Ising triangular-lattice fragment of six spins with a mode that reaches two spins

With Pauli matrices X, Y, Z, and no cut-off on the quanta, whose energy is the unit,
H = h + a†a + gV(a + a†), g = 1,
h = X₁ + X₂ + X₃ + X₄ + X₅ + X₆ − 0.5(Z₁Z₂ + Z₂Z₃ + Z₂Z₄ + Z₂Z₅ + Z₃Z₄ + Z₃Z₆ + Z₄Z₅),
V = Z₁ + Z₅.
Enclose the lowest energy E.

Bounds, which may include a small safety margin, are rounded outwards (lower ones down, upper ones up). Gaps come from the printed numbers.

h has the lowest level −6.570. With |A|² = A†A, dropping |a + gV|² leaves h − V² ≥ −9.678, where
V² = 2 + 2Z₁Z₅.
The bound ignores the commutators
C = [h, V] = −2i(Y₁ + Y₅),
D = [V, C] = −4(X₁ + X₅),
C†C = 8 + 8Y₁Y₅.

Eigenstates have ⟨[H, Va]⟩ = ⟨(C − V)a − gV²⟩ = 0. Adding cg times this and its adjoint turns the square into |a + g(1 − c)V − gcC|², and leaves h − g²[(1 + c²)V² − c(1 − c)D + c²C†C]. Its lowest level, a lower bound on E for any c, is at least −9.568 at c = 0.03, −9.513 at 0.05, −9.443 at 0.1, −9.515 at 0.15 and −9.775 at 0.2 (near the best of eleven values tried, 30 ms in all). For c = 0.1 the operator is
h − 1.01V² + 0.09D − 0.01C†C = −2.1 + 0.64(X₁ + X₅) + X₂ + X₃ + X₄ + X₆ − 0.5(Z₁Z₂ + Z₂Z₃ + Z₂Z₄ + Z₂Z₅ + Z₃Z₄ + Z₃Z₆ + Z₄Z₅) − 0.08Y₁Y₅ − 2.02Z₁Z₅.

The adiabatic bound works with the coordinate q = (a + a†)/2 instead. The zero-point energy of an oscillator of frequency κ gives a†a ≥ (1 − κ²)q² − (1 − κ)/2, and what is left can be minimized at each q. The lowest level of h + 2qV is concave in q, so it lies above its chords, and its slope is at most 4 in size. At q = 0, ±0.4, …, ±2.4 it is at least −6.571, −7.403, −8.768, −10.253, −11.785, −13.34, −14.908. With κ = 0.05 the worst piece is −5.565 − 3.8875q + 0.9975q² − 0.475, at q ≈ 1.949, so E ≥ −9.828. A finer and wider grid gives −9.827 at κ = 0.05, and a coherent state at q = 2 gives E ≤ −9.339.

Ritz gives −7.412 with 1 quantum, −8.035 with 2, −8.812 with 4, −9.303 with 8 and −9.3531132 with 16. From below, E ≥ x if every 64×64 pivot Fₙ = h + n − x − (n + 1)g²VFₙ₊₁⁻¹V is positive, where a completed square shows Fₙ ≥ n/2 for large n. With that and Ritz at 34 quanta, E is in [−9.3531206, −9.3531205] (0.2 s). Relative to the shift from h's level (≈ 2.78) the gaps are 12% (square), 3.2% (commutator) and 17% (adiabatic).

uncertified means | h | V² | D | C†C
lowest level at c = 0 | −6.08 | 3.60 | 4.26 | 4.57
at c = 0.1 | −5.79 | 3.82 | 2.81 | 5.06
Ritz state, with ⟨a†a⟩ ≈ 3.8 | −5.55 | 3.89 | 1.84 | 8.00

As g varies, with the lower bounds on the left:
g | square | commutator (c) | adiabatic (κ) | E | coherent state
0.25 | −6.719 | −6.672 (0.2) | −6.705 (0.75) | [−6.638, −6.637] | −6.570
0.5 | −7.213 | −7.044 (0.2) | −7.175 (0.3) | [−6.921, −6.920] | −6.763
0.75 | −8.168 | −7.914 (0.15) | −8.198 (0.1) | [−7.768, −7.767] | −7.727
1 | −9.678 | −9.443 (0.1) | −9.827 (0.05) | [−9.354, −9.353] | −9.339
1.5 | −14.408 | −14.266 (0.05) | −14.725 (0.05) | [−14.231, −14.230] | −14.227
2 | −21.290 | −21.203 (0.03) | −21.684 (0) | [−21.185, −21.184] | −21.183